Choosing N-representability conditions beyond P, Q and G: 10 electrons in 8 orbitals of the molecule C=NC(C)O

The molecule C₃H₇NO (SMILES C=NC(C)O, with its heavy atoms numbered from the left). Bond lengths in Å: C1–N 1.25; N–C3 1.44; C1–H6 1.09. We keep 10 electrons in 8 localized RHF/6-31G* orbitals, and freeze the other 30. Filled in the mean field: 1 = σ(N–C3), 2 = σ(C1–H6), 3 = sp(N), 4 = p(O), 5 = π(C1–N). Empty: 6 = π*(C1–N), 7 = σ*(C1–H6), 8 = σ*(N–C3).

H = Σ h_pq E_pq + ½ Σ (pq|rs)(E_pq E_rs − δ_qr E_ps), where E_pq = a_p†a_q + b_p†b_q, and a and b annihilate up and down electrons. Our bounds are for this finite model, defined by these rounded integrals, with h_pq = h_qp, (pq|rs) = (qp|rs) = (rs|pq) and all others zero. Repulsion integrals under 15 were replaced by their mean field. All energies are in millihartree.
h11 = −4601, h22 = −3610, h33 = −4110, h44 = −3083, h55 = −3872, h66 = −3588, h77 = −2743, h88 = −3433, h12 = −32, h13 = −153, h14 = 20, h15 = 4, h17 = 35, h18 = −442, h23 = 65, h24 = 22, h25 = −1, h27 = −304, h28 = 17, h34 = −21, h35 = −1, h37 = −109, h38 = −60, h47 = 25, h48 = −86, h56 = 395, h67 = 5, h68 = −4, h78 = −74
(11|11) = 779, (11|22) = 265, (11|33) = 521, (11|44) = 281, (11|55) = 444, (11|66) = 440, (11|77) = 270, (11|88) = 685, (22|22) = 705, (22|33) = 259, (22|44) = 219, (22|55) = 366, (22|66) = 412, (22|77) = 643, (22|88) = 248, (33|33) = 737, (33|44) = 200, (33|55) = 474, (33|66) = 480, (33|77) = 277, (33|88) = 495, (44|44) = 751, (44|55) = 209, (44|66) = 205, (44|77) = 215, (44|88) = 307, (55|55) = 505, (55|66) = 505, (55|77) = 369, (55|88) = 411, (66|66) = 539, (66|77) = 413, (66|88) = 411, (77|77) = 639, (77|88) = 255, (88|88) = 667
(13|13) = 33, (15|15) = 25, (16|16) = 23, (18|18) = 168, (25|25) = 15, (26|26) = 28, (27|27) = 156, (35|35) = 32, (36|36) = 38, (38|38) = 30, (56|56) = 151, (67|67) = 19, (68|68) = 17
(11|13) = 18, (11|17) = −35, (11|18) = 51, (11|27) = 34, (11|37) = 34, (11|38) = 38, (11|48) = 35, (11|56) = −139, (22|13) = −17, (22|18) = 26, (22|28) = −17, (22|37) = −36, (22|56) = 102, (33|13) = 36, (33|14) = 16, (33|18) = 135, (33|27) = 43, (33|37) = 66, (33|48) = 27, (33|56) = −156, (44|18) = −41, (44|47) = −25, (44|48) = −60, (55|18) = 96, (55|27) = 75, (55|37) = 16, (55|48) = 19, (55|56) = −45, (66|18) = 103, (66|27) = 92, (66|37) = 16, (66|48) = 19, (66|56) = −22, (77|13) = −16, (77|18) = 32, (77|37) = −33, (77|56) = 91, (88|17) = −29, (88|18) = 15, (88|27) = 30, (88|37) = 33, (88|38) = 31, (88|48) = 31, (88|56) = −127
(13|18) = 16, (13|38) = 23, (13|56) = −19, (14|18) = 15, (15|16) = −23, (15|36) = −15, (15|58) = 15, (15|68) = −18, (16|36) = 17, (16|58) = −15, (16|68) = 19, (18|37) = 16, (18|56) = −54, (23|27) = −15, (25|26) = 20, (25|67) = 15, (26|67) = 20, (27|56) = 33, (35|36) = −33, (37|56) = −30

How cheaply can we bound the energy E of the lowest singlet to within 0.4? The variational 2-RDM (two-electron reduced density matrix) lower bound, or bootstrap, is a semidefinite program. Its unknowns are the one- and two-body moments (expectation values), and it minimizes ⟨H⟩ under conditions that the true state meets. The moments that it finds, the minimizer, need not be those of any state. They can be taken real, and averaged over spin rotations. We start with the sum rules ⟨N⟩ = 10, ⟨E_pq N⟩ = 10⟨E_pq⟩ and ⟨S²⟩ = 0, and with ⟨O†O⟩ ≥ 0 for every O that removes two electrons (the P condition), adds two (Q) or moves one (G). At each step we try further conditions, going on to larger ones, up to a limit, if none gains much. We shortlist them by their results, and from that list keep the cheapest that meets the target, or else the cheapest that gains at least half as much as the best.

For orbital 1, say, α1 = a1†a1, β1 = b1†b1, α1′ = 1 − α1, n1 = E11, m1 = 2 − n1, S1 is its spin, and z1, s1 and d1 project on zero, single and double occupation. A configuration lists the number of electrons in each orbital. The upper bound comes from a trial state, here the lowest singlet eigenvector, at −22399.447. Its main configurations, with their weights rounded down, are 22222000 94.7%, 22220200 3.2%, 20222020 0.70%, 02222002 0.60%, 12221101 0.24%, 21221110 0.11%. Numbers are computed in floating point unless they are called proved. Proved bounds are rounded outwards. Unproved energies and gains can be off by 1 in their last digit, as we round them so that they add up. Working uses the printed numbers, an expectation value given without working uses the unrounded moments, and a 0 may be a small number rounded.

Step 1. P, Q and G give −22405.221, which leaves a gap of 5.774. We show a few of the moments, rounded, in units of 10⁻⁴. We mostly pick ones that differ a lot from the trial state's, or that a test below depends on.
moment | meaning | trial state | minimizer
d8 | σ*(N–C3) doubly occupied | 68 | 92
m2n6 | holes in σ(C1–H6) times electrons in π*(C1–N) | 33 | 174
n6n7 | electrons in π*(C1–N) times electrons in σ*(C1–H6) | 36 | 159
S5·S8 | spin correlation of π(C1–N) and σ*(N–C3) | 6 | 15
S6·S8 | spin correlation of π*(C1–N) and σ*(N–C3) | −15 | −23
E81² | a pair from σ(N–C3) to σ*(N–C3) | −1594 | −1717
E73E65 | electrons from sp(N) to σ*(C1–H6) and from π(C1–N) to π*(C1–N) | 652 | 1008
Against the trial state, the minimizer changes the terms of H that move no electrons by +7.10. Among the others, it saves most on moving two electrons from sp(N) and π(C1–N) to π*(C1–N) and σ*(C1–H6) (−2.14), then a pair from σ(N–C3) to σ*(N–C3) (−2.06), then a pair from sp(N) to σ*(N–C3) (−1.17).
With K = n6 + n7 + n8 electrons excited, ⟨K(K − 1)⟩/⟨K⟩ would be 1 for double excitations alone. It is 1.05 in the trial state and 1.57 in the minimizer, whose excitations come in larger bunches.

To find the numbered tests, we scan thousands of simple inequalities at the minimizer, and pick a few that it breaks, favouring short ones with a large estimated gain.

(1) The spin of σ*(N–C3) can't pair fully with σ(N–C3) and π*(C1–N) at once. They have spin j ≤ 1, and its product with a spin ½ is at least −(j + 1)/2. So S8·(S1 + S6) ≥ −s8.
⟨s8 + S1·S8 + S6·S8⟩ = 19 + (−8) + (−23) = −12, which is impossible. The trial state gives 1.5.

(2) W = S6·S8 − S5·S8 vanishes unless σ*(N–C3) has an unpaired electron. If only orbital 6 has one too, W ≥ −¾, and if only 5 has, W ≥ −¼. If both have, W is 0 in the quartet and ±½√3 in the doublets. So, rounding down, W ≥ −⅞ s8.
⟨⅞ s8 + S6·S8 − S5·S8⟩ = ⅞(19) + (−23) − 15 ≈ −21.4, which is impossible. The trial state gives 3.4.

Erdahl's T2 condition is ⟨O†O + OO†⟩ ≥ 0 for any sum O of products of a creator followed by two annihilators. The three-body terms cancel. T2′ extends T2 by letting each of its two squares add its own single annihilators, on any of the same orbitals, to O. Braces limit O to some orbitals. Three sets in braces give the orbitals for each of O's three factors. Doublet or quartet limits O to that spin. We can ask that a few orbitals have a positive reduced density matrix, with only the electron numbers and spins that the other orbitals can complete. Its higher moments are new unknowns, shared with any other condition on those orbitals.
A condition's cost is its number of Lagrange multipliers: one for an equation or inequality, and r(r + 1)/2 for each spin block with r rows, which makes 6304 for P, Q and G. Its least eigenvalue is that of its matrix at the current minimizer, in the moments' units, with a row for each distinct product of operators. Its gain is the rise in the bound when we add it and solve again. A density matrix has a row for each allowed state. Higher moments are chosen to make the least eigenvalue as large as possible, even where kept conditions share them.
To search for good orbitals for a type of condition, we estimate the gains of many choices, solve with up to three of the most promising, and list the best. Other candidates may just take the orbitals of a numbered test. In all we solve with 13 conditions, and list 9.
condition | cost | least eigenvalue | gain
(1) alone | 1 | – | 0.082
T2′ on {6,8} | 81 | −6.0 | 0.054
density matrix of {5,6,8} | 105 | −1.3 | 0.174
T2′ on {6,8}†{8}{1,5} | 146 | −11 | 0.363
(1) for every choice of orbitals | 168 | – | 0.138
quartet T2 on {1,5,6,8} | 300 | −21 | 1.062
density matrices of {1,3,8}, {2,3,7} and {2,6,7} | 315 | −2.4 | 2.198
(2) for every choice of orbitals | 336 | – | 0.141
T2 on {2,3,5,6}†{2}{2,3,6,7} | 484 | −17 | 0.719
We keep the density matrices of {1,3,8}, {2,3,7} and {2,6,7}, and the gap falls to 3.576.

Step 2.
moment | meaning | trial state | minimizer
d8 | σ*(N–C3) doubly occupied | 68 | 88
z1 | σ(N–C3) empty | 65 | 82
m5n8 | holes in π(C1–N) times electrons in σ*(N–C3) | 37 | 128
n6n8 | electrons in π*(C1–N) times electrons in σ*(N–C3) | 37 | 136
E81² | a pair from σ(N–C3) to σ*(N–C3) | −1594 | −1706
⟨K(K − 1)⟩/⟨K⟩ is 1.38, against 1.05 in the trial state.

(3) This tests the amplitude for moving two electrons from σ(N–C3) and π*(C1–N) to π(C1–N) and σ*(N–C3) with the T2 operators u = b1†a1a8, v = b5†a1a6 and w = b5†a5a8, writing (u,v) for ⟨u†v + vu†⟩.
(u,u) = ⟨α1β1′α8 + α1′β1α8′⟩ = ⟨α1′ − α1′β1′ − α1′α8 + β1′α8⟩ = 90 − 82 − 89 + 83 = 2
(v,v) = ⟨α1β5′α6 + α1′β5α6′⟩ = ⟨α1′ − α1′β5′ − α1′α6 + β5′α6⟩ = 90 − 30 − 22 + 353 = 391
(w,w) = ⟨α5β5′α8 + α5′β5α8′⟩ = ⟨α5′ − α5′β5′ − α5′α8 + β5′α8⟩ = 372 − 355 − 27 + 37 = 27
(u,v) = ⟨−a8†b5†b1a6⟩ = −73
(u,w) = ⟨−a1†b5†b1a5⟩ = −10
(v,w) = ⟨a5†a8†a6a1⟩ = 93
For O = 5u + v − w, (O,O) = 25(2) + 391 + 27 + 10(−73) − 10(−10) − 2(93) = −348, which is impossible. The trial state gives 102.

(4) The spin of π(C1–N) can couple to σ*(N–C3) only while that holds one electron, and S5·S8 is −¾ in a singlet and ¼ in a triplet. So S5·S8 ≤ ¼ s8.
⟨¼ s8 − S5·S8⟩ = ¼(18) − 15 = −10.5, which is impossible. The trial state gives 1.2.

We solve with 10 conditions, and list 7.
condition | cost | least eigenvalue | gain
(3) with any coefficients | 6 | −13 | 0.518
density matrix of {5,8} | 15 | −5.1 | 0.096
T2 on {1,5}†{1,5}{6,8} | 172 | −24 | 0.602
quartet T2 on {1,5,6,8} | 300 | −23 | 0.974
density matrices of {1,5,6}, {5,6,8} and {5,7,8} | 315 | −1.4 | 0.270
T2′ on {5,6,8} | 606 | −21 | 0.109
T2′ on {1,5,6,8}†{8}{1,5,6} | 606 | −24 | 0.703
We keep (3) with any coefficients, and the gap falls to 3.058.

Step 3.
moment | meaning | trial state | minimizer
z5 | π(C1–N) empty | 330 | 350
n6n8 | electrons in π*(C1–N) times electrons in σ*(N–C3) | 37 | 137
n7n8 | electrons in σ*(C1–H6) times electrons in σ*(N–C3) | 5 | 72
E81² | a pair from σ(N–C3) to σ*(N–C3) | −1594 | −1658
E52E76 | electrons from σ(C1–H6) to π(C1–N) and from π*(C1–N) to σ*(C1–H6) | −119 | −215
⟨K(K − 1)⟩/⟨K⟩ is 1.38, against 1.05 in the trial state.

(5) This tests the amplitude for moving two electrons from σ(N–C3) and π*(C1–N) to π(C1–N) and σ*(N–C3) with the T2 operators u = b5†a5a6, v = b1†a5a8 and w = b2†a5a7.
(u,u) = ⟨α5β5′α6 + α5′β5α6′⟩ = ⟨α5′ − α5′β5′ − α5′α6 + β5′α6⟩ = 371 − 350 − 370 + 351 = 2
(v,v) = ⟨β1′α5α8 + β1α5′α8′⟩ = ⟨α5′ − β1′α5′ + β1′α8 − α5′α8⟩ = 371 − 27 + 77 − 24 = 397
(w,w) = ⟨β2′α5α7 + β2α5′α7′⟩ = ⟨α5′ − β2′α5′ + β2′α7 − α5′α7⟩ = 371 − 19 + 81 − 17 = 416
(u,v) = ⟨−a8†b5†b1a6⟩ = −57
(u,w) = ⟨−a7†b5†b2a6⟩ = 40
(v,w) = ⟨−a8†b2†b1a7⟩ = −2
For O = 13u + 2v − w, (O,O) = 169(2) + 4(397) + 416 + 52(−57) − 26(40) − 4(−2) = −1654, which is impossible. The trial state gives 484. Mixing in 1654/2138 ≈ 77% of the trial state would repair it, so alone it can close at most that much of the gap.

T1 is like T2, but for products of three annihilators.
We solve with 22 conditions, and list 12. From a long list like this one we also drop some at random, but never the best of all.
condition | cost | least eigenvalue | gain
(5) alone | 1 | – | 0.104
(5) with any coefficients | 6 | −9.5 | 0.105
quartet T2 on {1,5,6,8} | 300 | −12 | 0.456
T2′ on {1,8}†{1,8}{5,6} | 336 | −14 | 0.365
density matrices of all pairs | 420 | −3.5 | 0.040
T2 on {1,3,5,6,8}†{8}{1,5,6} | 585 | −16 | 0.335
T2′ on {1,5,6} | 606 | −11 | 0.045
T1 on {1,3,5,6,8} | 875 | −15 | 0.463
T2′ on {1,5,8}†{1,8}{3,5,6} | 1252 | −14 | 0.477
T1 on {1,3,5,6,7,8} | 2695 | −18 | 0.735
T2′ on {1,5,6,8} | 2928 | −27 | 0.560
T2′ on {1,5,6,7,8}†{1,5,6}{5,6,8} | 3705 | −27 | 0.695
We keep quartet T2 on {1,5,6,8}, and the gap falls to 2.602.

Step 4.
moment | meaning | trial state | minimizer
z1 | σ(N–C3) empty | 65 | 69
m2n8 | holes in σ(C1–H6) times electrons in σ*(N–C3) | 3 | 62
n7n8 | electrons in σ*(C1–H6) times electrons in σ*(N–C3) | 5 | 58
E51E53 | electrons from σ(N–C3) to π(C1–N) and from sp(N) to π(C1–N) | 30 | 86
E61E63 | electrons from σ(N–C3) to π*(C1–N) and from sp(N) to π*(C1–N) | −159 | −450
Against the trial state, the minimizer changes the terms of H that move no electrons by +5.02. Among the others, it saves most on moving two electrons from σ(N–C3) and sp(N) to π*(C1–N) (−0.99), then two electrons from σ(N–C3) and π(C1–N) to π*(C1–N) and σ*(N–C3) (−0.84), then two electrons from sp(N) and π(C1–N) to π*(C1–N) and σ*(C1–H6) (−0.81).
⟨K(K − 1)⟩/⟨K⟩ is 1.30, against 1.05 in the trial state.

(6) This tests the amplitude for moving two electrons from σ(N–C3) and sp(N) to π(C1–N) with the T2 operators u = b1†a1a5, v = b8†a5a8, w = b2†a1a5 and x = b5†a1a3.
(u,u) = ⟨α1β1′α5 + α1′β1α5′⟩ = ⟨β1′ − α1′β1′ + α1′α5′ − β1′α5′⟩ = 86 − 69 + 7 − 19 = 5
(v,v) = ⟨α5α8β8′ + α5′α8′β8⟩ = ⟨α8 − α5′α8 + α5′β8 − α8β8⟩ = 93 − 14 + 20 − 77 = 22
(w,w) = ⟨α1β2′α5 + α1′β2α5′⟩ = ⟨β2′ − α1′β2′ + α1′α5′ − β2′α5′⟩ = 93 − 7 + 7 − 20 = 73
(x,x) = ⟨α1α3β5′ + α1′α3′β5⟩ = ⟨β5′ + α1′α3′ − α1′β5′ − α3′β5′⟩ = 366 + 3 − 19 − 6 = 344
(u,v) = ⟨a1†b8†b1a8⟩ = 8
(u,w) = ⟨−b2†b1 + b2†b1α1′ + b2†b1α5′⟩ = −17 + 0 + 3 = −14
(u,x) = ⟨−a5†b5†b1a3⟩ = −43
(v,w) = ⟨a8†b2†b8a1⟩ = 1
(v,x) = 0
(w,x) = ⟨−a5†b5†b2a3⟩ = −3
For O = 8u − 3v + w + x, (O,O) = 64(5) + 9(22) + 73 + 344 − 48(8) + 16(−14) + 16(−43) − 6(1) − 6(0) + 2(−3) = −373, which is impossible. The trial state gives 282. So alone it can close at most 373/655 ≈ 57% of the gap.

We solve with 15 conditions, and list 10.
condition | cost | least eigenvalue | gain
(6) alone | 1 | – | 0.095
(6) with any coefficients | 10 | −5.8 | 0.130
density matrices of {1,3,6}, {1,7,8}, {2,7,8} and {5,7,8} | 420 | −1.0 | 0.280
T2 on {2,5,6}†{1,2,7}{2,7,8} | 1074 | −19 | 0.180
T2′ on {2,3,7,8}†{3,7}{5,6} | 1126 | −21 | 0.290
density matrices of {1,3,5,8} and {1,3,6,8} | 1804 | −0.30 | 0.604
T1 on {1,3,5,6,7,8} | 2695 | −12 | 0.482
T2′ on {1,3,6,8} | 2928 | −7.5 | 0.292
T1 on {1,2,3,5,6,7,8} | 6958 | −20 | 1.261
quartet T2 on {1,3,5,6,7,8}†{1,5,6,7,8}{2,3,5,6,7,8} | 7260 | −21 | 1.391
We keep T1 on {1,2,3,5,6,7,8}, and the gap falls to 1.341.

Step 5.
moment | meaning | trial state | minimizer
m1m2 | holes in σ(N–C3) times holes in σ(C1–H6) | 3 | 52
m2n8 | holes in σ(C1–H6) times electrons in σ*(N–C3) | 3 | 62
n7n8 | electrons in σ*(C1–H6) times electrons in σ*(N–C3) | 5 | 54
E73E65 | electrons from sp(N) to σ*(C1–H6) and from π(C1–N) to π*(C1–N) | 652 | 722
E81E65 | electrons from σ(N–C3) to σ*(N–C3) and from π(C1–N) to π*(C1–N) | 784 | 844
⟨K(K − 1)⟩/⟨K⟩ is 1.26, against 1.05 in the trial state.

condition | cost | least eigenvalue | gain
density matrices of {1,3,5,6} and {1,3,5,8} | 1804 | −0.14 | 0.248
quartet T2 on {1,3,5,6,7,8}†{1,5,6,7,8}{2,3,5,6,7,8} | 7260 | −5.9 | 0.401
T2 on {1,3,5,6,8} | 9150 | −5.8 | 0.256
T2′ on {1,3,5,6,8}†{1,3,6,8}{1,3,5,6,8} | 9790 | −10 | 0.299
T2′ on {1,3,5,6,8} | 10455 | −10 | 0.300
quartet T2 on {1,3,5,6,7,8}†{3,5,6,7,8}{1,2,4,5,6,7,8} | 11325 | −6.4 | 0.446
all of T1 | 15792 | −2.6 | 0.093
We keep the density matrices of {1,3,5,6} and {1,3,5,8}, and the gap falls to 1.093.

Step 6.
moment | meaning | trial state | minimizer
m1m2 | holes in σ(N–C3) times holes in σ(C1–H6) | 3 | 30
m2n8 | holes in σ(C1–H6) times electrons in σ*(N–C3) | 3 | 42
n7n8 | electrons in σ*(C1–H6) times electrons in σ*(N–C3) | 5 | 38
E72E65 | electrons from σ(C1–H6) to σ*(C1–H6) and from π(C1–N) to π*(C1–N) | −647 | −703
E81E65 | electrons from σ(N–C3) to σ*(N–C3) and from π(C1–N) to π*(C1–N) | 784 | 831

We solve with 9 conditions, and list 8.
condition | cost | least eigenvalue | gain
density matrices of all pairs | 420 | 0 | 0.000
density matrices of {1,2,3}, {1,2,4}, {1,2,5} and {1,3,7} | 420 | −0.06 | 0.012
density matrix of {1,3,7,8} | 902 | −0.11 | 0.160
T2′ on {2,3,5,6,7} | 10455 | −4.8 | 0.123
quartet T2 on {1,2,3,5,6,7,8} | 10878 | −3.3 | 0.266
quartet T2 on {1,3,5,6,7,8}†{3,5,6,7,8}{1,2,4,5,6,7,8} | 11325 | −2.9 | 0.235
all of T1 | 15792 | −1.4 | 0.045
quartet T2 | 25200 | −3.6 | 0.319
We keep the density matrix of {1,3,7,8}, and the gap falls to 0.933.

Step 7.
moment | meaning | trial state | minimizer
m1m2 | holes in σ(N–C3) times holes in σ(C1–H6) | 3 | 20
m2n6 | holes in σ(C1–H6) times electrons in π*(C1–N) | 33 | 53
m2n8 | holes in σ(C1–H6) times electrons in σ*(N–C3) | 3 | 20
E72E65 | electrons from σ(C1–H6) to σ*(C1–H6) and from π(C1–N) to π*(C1–N) | −647 | −708
E81E65 | electrons from σ(N–C3) to σ*(N–C3) and from π(C1–N) to π*(C1–N) | 784 | 822
Against the trial state, the minimizer changes the terms of H that move no electrons by +2.05. Among the others, it saves most on moving two electrons from σ(N–C3) and π(C1–N) to π*(C1–N) and σ*(N–C3) (−0.46), then two electrons from σ(C1–H6) and π(C1–N) to π*(C1–N) and σ*(C1–H6) (−0.40), then a pair from π(C1–N) to π*(C1–N) (−0.34).

condition | cost | least eigenvalue | gain
T2′ on {2,3,5,6,7} | 10455 | −3.6 | 0.136
T2 on {2,3,5,6,7}†{2,5,6,7}{3,5,6,7,8} | 14575 | −1.6 | 0.068
T2′ on {1,2,5,6,7,8}†{3,5,8}{1,2,3,5,6} | 17163 | −2.2 | 0.161
quartet T2 | 25200 | −2.9 | 0.216
We keep T2′ on {2,3,5,6,7}, and the gap falls to 0.797.

Step 8.
moment | meaning | trial state | minimizer
m1m2 | holes in σ(N–C3) times holes in σ(C1–H6) | 3 | 21
m2n8 | holes in σ(C1–H6) times electrons in σ*(N–C3) | 3 | 22
n7n8 | electrons in σ*(C1–H6) times electrons in σ*(N–C3) | 5 | 20
E65² | a pair from π(C1–N) to π*(C1–N) | −3554 | −3576
E81E65 | electrons from σ(N–C3) to σ*(N–C3) and from π(C1–N) to π*(C1–N) | 784 | 823

condition | cost | least eigenvalue | gain
density matrices of all pairs | 420 | 0 | 0.000
T2′ on {1,2,3,5,6,8}†{3,6}{1,3,5,6,7,8} | 10530 | −4.7 | 0.166
T2′ on {1,3,5,6,7,8} | 30201 | −3.5 | 0.180
T2 on {1,2,3,5,6,7,8}†{1,5,6,7}{1,2,3,5,6,7,8} | 47341 | −6.3 | 0.341
We keep T2′ on {1,3,5,6,7,8}, and the gap falls to 0.617.

We stop here, at our limit of eight steps.

These eight additions cost 50941, and fall short of the target. Leaving out each addition in turn would lose 0.001, 0.000, 0.000, 0.101, 0.006, 0.008, 0.060 and 0.180. For comparison, P, Q and G would leave 1.699 with all of T1 at a cost of 15792, or 0.099 with all of T2′ at a cost of 164856.

For the conditions that we kept, the Lagrange multipliers write H as a constant plus terms with nonnegative expectation values (a sum-of-squares certificate, too long to print). Rounding them and the trial state, checking in exact arithmetic and rounding the result outwards proves −22400.065 ≤ E ≤ −22399.447.
Evaluating the certificate in the trial state shows where the remaining gap is, rounded so as to add up: 0.010 in P, 0.035 in Q, 0.344 in G, 0.002 in the density matrices of {1,3,8}, {2,3,7} and {2,6,7}, 0.059 in T1 on {1,2,3,5,6,7,8}, 0.013 in the density matrices of {1,3,5,6} and {1,3,5,8}, 0.008 in the density matrix of {1,3,7,8}, 0.068 in T2′ on {2,3,5,6,7} and 0.078 in T2′ on {1,3,5,6,7,8}. The other conditions have under 0.001 each.